Band minimum with anisotropic spin–orbit coupling, in a hexagonal lattice with plane group p3m1

A spin-½ particle in the infinite plane has H = p² + 0.5 p₁σy − 0.25 p₂σx + V, where p₁ and p₂ are the components of −i∇ along ∇x and across it (on the side of ∇y), and

V = 0.5 C₁ − 0.2 C₂
C₁ = cos x + cos y + cos(x − y)
C₂ = sin(3x − 2y) − sin(3x − y) + sin(2x − 3y) − sin(2x + y) − sin(x − 3y) + sin(x + 2y)

The coordinates are the phases bᵢ·r of the cell's reciprocal basis, so ∇² = ∂x² + ∂x∂y + ∂y², with energies in units of ħ²b₁²/2m. Reciprocal vectors G = (h, j) have integer entries, and |G|² = h² + hj + j². Bound its least energy E₁ over all Bloch vectors.

Bounds are rounded outwards (lower ones down, upper ones up), and squared distances are rounded up. Percentages come from the printed numbers.

Term by term V ≥ −(0.5×3 + 0.2×6) = −2.7, and subdividing the cell proves V ≥ v = −1.79. First bound E₀, the least energy of p² + V, whose eigenfunction is positive and so fully symmetric.

function | t = p² | mean square
f₁ = 1 | 0 | 1
f₂ = cos x + cos y + cos(x − y) | 1 | 3/2
f₃ = cos(2x − y) + cos(x − 2y) + cos(x + y) | 3 | 3/2
f₄ = cos 2x + cos 2y + cos(2x − 2y) | 4 | 3/2
f₅ = sin 2x − sin 2y − sin(2x − 2y) | 4 | 3/2
f₆ = sin(3x − 2y) − sin(3x − y) + sin(2x − 3y) − sin(2x + y) − sin(x − 3y) + sin(x + 2y) | 7 | 3
f₇ = sin 3x − sin 3y − sin(3x − 3y) | 9 | 3/2
f₈ = sin(4x − 3y) − sin(4x − y) + sin(3x − 4y) − sin(3x + y) − sin(x − 4y) + sin(x + 3y) | 13 | 3

C₁f₁ = f₂
C₂f₁ = f₆
Vf₁ = 0.5 f₂ − 0.2 f₆
C₁f₂ = (3/2) f₁ + f₂ + f₃ + (1/2) f₄
C₂f₂ = −f₅ − (1/2) f₆ − f₇ + (1/2) f₈
Vf₂ = 0.75 f₁ + 0.5 f₂ + 0.5 f₃ + 0.25 f₄ + 0.2 f₅ + 0.1 f₆ + 0.2 f₇ − 0.1 f₈

Orthogonal to f₁ and f₂, p² + V ≥ t + v ≥ 1 − 1.79 = −0.79. So E = −0.791 is a lower bound if the Schur complement of p² + V − E on f₁ and f₂ is nonnegative. Each other function lowers that by at most the product of its couplings over t + v − E, which leaves [[a, b], [b, c]], with
a = 0.791 − 0.12/6.001 ≥ 0.771
c = 3.4365 − 0.375/2.001 − 0.15375/3.001 − 0.03/6.001 − 0.06/8.001 − 0.03/12.001 ≥ 3.1828
|b| = |0.75 + 0.06/6.001| ≤ 0.76
As a > 0 and ac ≥ b², E₀ ≥ −0.791. From above, f₁ + u f₂ has energy (1.5 u + 2.25 u²)/(1 + 1.5 u²), and u = −0.29 gives E₀ ≤ −0.218. More functions give −0.25298 ≤ E₀ ≤ −0.25297.

Without V the least energy is min [p² − 0.5 |p|] = −0.0625, so E₁ ≥ −1.8525. Multiplying the minimizing spinor plane wave by that eigenfunction gives E₁ ≤ E₀ − 0.0625 ≤ −0.3154. Completing squares, H = (p₁ + 0.25σy)² + (p₂ − 0.125σx)² − 0.078125 + V. A gauge field, even a matrix one, can't bring the kinetic energy below that of the spinor's modulus, so this diamagnetic inequality gives E₁ ≥ E₀ − 0.078125 ≥ −0.3312. Or give a share s of p² to the spin terms and the rest to V, and add the two parts' least energies. These rows include the best of s = 0.1, 0.2, …, 0.9:

s | spin part ≥ | lattice part ≥ | E₁ ≥
0.2 | −0.3125 | −0.2908 | −0.6033
0.4 | −0.1563 | −0.3452 | −0.5015
0.6 | −0.1042 | −0.4435 | −0.5477

V's symmetries that keep the two axes, with the spin turned to match, and time reversal leave 1/4 of the zone, a quadrilateral with corners Γ = (0, 0), M = (1/2, 0), K = (1/3, 1/3) and K′ = (−1/3, 2/3). Keep 218 spinor waves, and use H ≥ p² − 0.5 |p| − 1.79 on the rest, with |p| ≥ |G| − max |k|, in a Schur complement at energy 0.4, to get a lower matrix. Cut the domain into cells, and let μ be the lower matrix's least eigenvalue at k, which is at most the lowest band there. For any point c, μ − |k − c|² is concave in k, so its least value at the corners bounds the whole cell. With rounded entries, eight triangles give E₁ ≥ −0.3335:

corners | μ there | c | squared distance to c | least difference
(−1/6, 1/3), (−1/12, 5/12), K′ | −0.2654, −0.2486, −0.2536 | (−0.24, 0.48) | 0.0162, 0.0187, 0.0262 | −0.2816
(−1/6, 1/3), (1/6, 1/6), (−1/12, 5/12) | −0.2654, −0.3073, −0.2486 | (0.08, 0.21) | 0.0457, 0.0057, 0.0357 | −0.3130
(−1/12, 5/12), (0, 1/2), K′ | −0.2486, −0.2117, −0.2536 | (−0.22, 0.55) | 0.0183, 0.0399, 0.0133 | −0.2669
Γ, (1/6, 1/6), (−1/6, 1/3) | −0.2703, −0.3073, −0.2654 | (0.08, 0.16) | 0.0448, 0.0082, 0.0482 | −0.3155
Γ, M, (1/6, 1/6) | −0.2703, −0.2710, −0.3073 | (0.25, 0) | 0.0625, 0.0625, 0.0209 | −0.3335
(1/6, 1/6), (0, 1/2), (−1/12, 5/12) | −0.3073, −0.2117, −0.2486 | (0.16, 0.17) | 0.0001, 0.0817, 0.0601 | −0.3087
(1/6, 1/6), K, (0, 1/2) | −0.3073, −0.2536, −0.2117 | (0.2, 0.2) | 0.0034, 0.0534, 0.0700 | −0.3107
(1/6, 1/6), M, K | −0.3073, −0.2710, −0.2536 | (0.26, 0.13) | 0.0067, 0.0433, 0.0617 | −0.3153

Ritz's value at about (0.251, 0), found by the bisection below, gives E₁ ≤ −0.318711. The slack is the distance to the best upper bound, as a share of E₀ − E₁ ≈ 0.0657. Now bisect the worst cell repeatedly, each half keeping its parent's bound if that is better. Here the corner values and distances aren't rounded.

method | E₁ ≥ | slack | time
diamagnetic | −0.3312 | 19% | –
sharing, s = 0.4 | −0.5015 | 278% | –
two triangles | −0.3705 | 79% | 0.1 s
eight triangles | −0.3331 | 22% | 0.7 s
30 triangles | −0.318780 | 0.11% | 2.9 s
120 triangles | −0.318712 | 0.0015% | 9.6 s

So −0.318712 ≤ E₁ ≤ −0.318711. At Γ the band is at least −0.2703, so the minimum isn't there. The spin terms gain between 1.05 and 1.06 times what they do without V. At other couplings:

spin–orbit terms times | E₀ − E₁ | without V | a near-best k
0.5 | [0.0164, 0.0165] | 0.0156 | (0.13, 0)
1 | [0.0657, 0.0658] | 0.0625 | (0.25, 0)
1.5 | [0.1475, 0.1477] | 0.1406 | (0.38, 0)